A waveguide of width 3 with one bulge

x | 0 | 3 | 7 | 11 | 14 | 17 | 23
ceiling | 3 | 4 | 6 | 6 | 5 | 5 | 3
floor | 0 | 0 | 1 | 2 | 1 | 2 | 0

Two hard walls run straight between these heights, and level beyond them. Bound the eigenvalues λₙ of −∇² below the continuum.

Bounds are rounded outwards (lower ones down, upper ones up), and all levels with the potential V are rounded down. Gaps and percentages come from the printed numbers.

The continuum's edge is π²/9 = 1.096623. A cross-section of width w costs at least V = π²/w², so the lowest level of −f″ + Vf is a lower bound. Trial states f(x) times the local transverse ground state instead see W = V + (π²(a² + ab + b²)/3 + (a − b)²/4)/w², where a and b are the floor's and ceiling's slopes. So every level of −f″ + Wf is an upper bound (Born–Huang).

x | w | a, b | Ww²
0 to 3 | 3 to 4 | 0, 1/3 | 28π²/27 + 1/36 = 10.26
3 to 7 | 4 to 5 | 1/4, 1/2 | 55π²/48 + 1/64 = 11.32
7 to 11 | 5 to 4 | 1/4, 0 | 49π²/48 + 1/64 = 10.09
11 to 14 | 4 | −1/3, −1/3 | 10π²/9 = 10.97
14 to 17 | 4 to 3 | 1/3, 0 | 28π²/27 + 1/36 = 10.26
17 to 23 | 3 | −1/3, −1/3 | 10π²/9 = 10.97

At the energy edge − κ², the solution that decays on the left starts with f′/f = κ. By Sturm, a level lies lower exactly if f has a node or ends with f′/f < −κ. In unit steps, integrate with each step's least V at κ = 0.77, and with its largest W at κ = 0.7. The integration carries unrounded values.

to x | w there | least V | f′/f | largest W | f′/f
1 | 10/3 | 0.888 | 0.660 | 1.140 | 0.723
2 | 11/3 | 0.734 | 0.542 | 0.924 | 0.610
3 | 4 | 0.617 | 0.428 | 0.763 | 0.481
4 | 17/4 | 0.546 | 0.330 | 0.708 | 0.395
5 | 9/2 | 0.487 | 0.236 | 0.627 | 0.298
6 | 19/4 | 0.437 | 0.135 | 0.559 | 0.192
7 | 5 | 0.395 | 0.019 | 0.502 | 0.070
8 | 19/4 | 0.395 | −0.092 | 0.447 | −0.092
9 | 9/2 | 0.437 | −0.176 | 0.498 | −0.226
10 | 17/4 | 0.487 | −0.234 | 0.559 | −0.357
11 | 4 | 0.546 | −0.249 | 0.631 | −0.516
12 | 4 | 0.617 | −0.185 | 0.685 | −0.882
13 | 4 | 0.617 | −0.092 | 0.685 | −5.8
14 | 4 | 0.617 | 0.019 | 0.685 | node
15 | 11/3 | 0.617 | 0.126 | 0.763 | –
16 | 10/3 | 0.734 | 0.304 | 0.924 | –
17 | 3 | 0.888 | 0.509 | 1.140 | –
18 | 3 | 1.097 | 0.705 | 1.218 | –
19 | 3 | 1.097 | 0.756 | 1.218 | –
20 | 3 | 1.097 | 0.767 | 1.218 | –
21 | 3 | 1.097 | 0.769 | 1.218 | –
22 | 3 | 1.097 | 0.770 | 1.218 | –
23 | 3 | 1.097 | 0.770 | 1.218 | –

The first ends above −0.77 with no node, so no level is below 0.5037. The second has a node, so λ₁ ≤ 0.6067. These and finer steps give these levels, where with V only the first is a bound:

step | levels with V | with W
1 | 0.5081, 0.6898, 0.8310, 1.0065 | 0.5979, 0.7973, 0.9562
1/4 | 0.5250, 0.7085, 0.8573, 1.0374 | 0.5756, 0.7748, 0.9218, 1.09262
1/32 | 0.5304, 0.7140, 0.8656, 1.0464 | 0.5697, 0.7684, 0.9126, 1.0851

Cutting off a lead 1.5 widths down with a Robin wall of coefficient κ leaves a tail that costs at least its threshold minus κ². So λₙ is at least the smaller of that and the cut region's n-th level, which finite elements bound by Lehmann–Goerisch. The same functions, with tails that decay at the rate κ, give upper bounds. Binding is the edge minus the upper bound.

n | κ | lower | upper | binding/edge | gap/binding
1 | 0.7298 | 0.563821 | 0.563822 | 48.6% | 0.00019%
2 | 0.587 | 0.751929 | 0.751931 | 31.4% | 0.00058%
3 | 0.4532 | 0.891103 | 0.891105 | 18.7% | 0.00097%
4 | 0.182 | 1.06347 | 1.06349 | 3.02% | 0.060%

Neumann cuts at x = 0 and 23 leave level 5 at or above 1.218, so exactly four levels lie below the edge. Of the binding energies of the first four, in steps of 1/32, V gives 106%, 111%, 112% and 152%, and W gives 99%, 95%, 90% and 35%.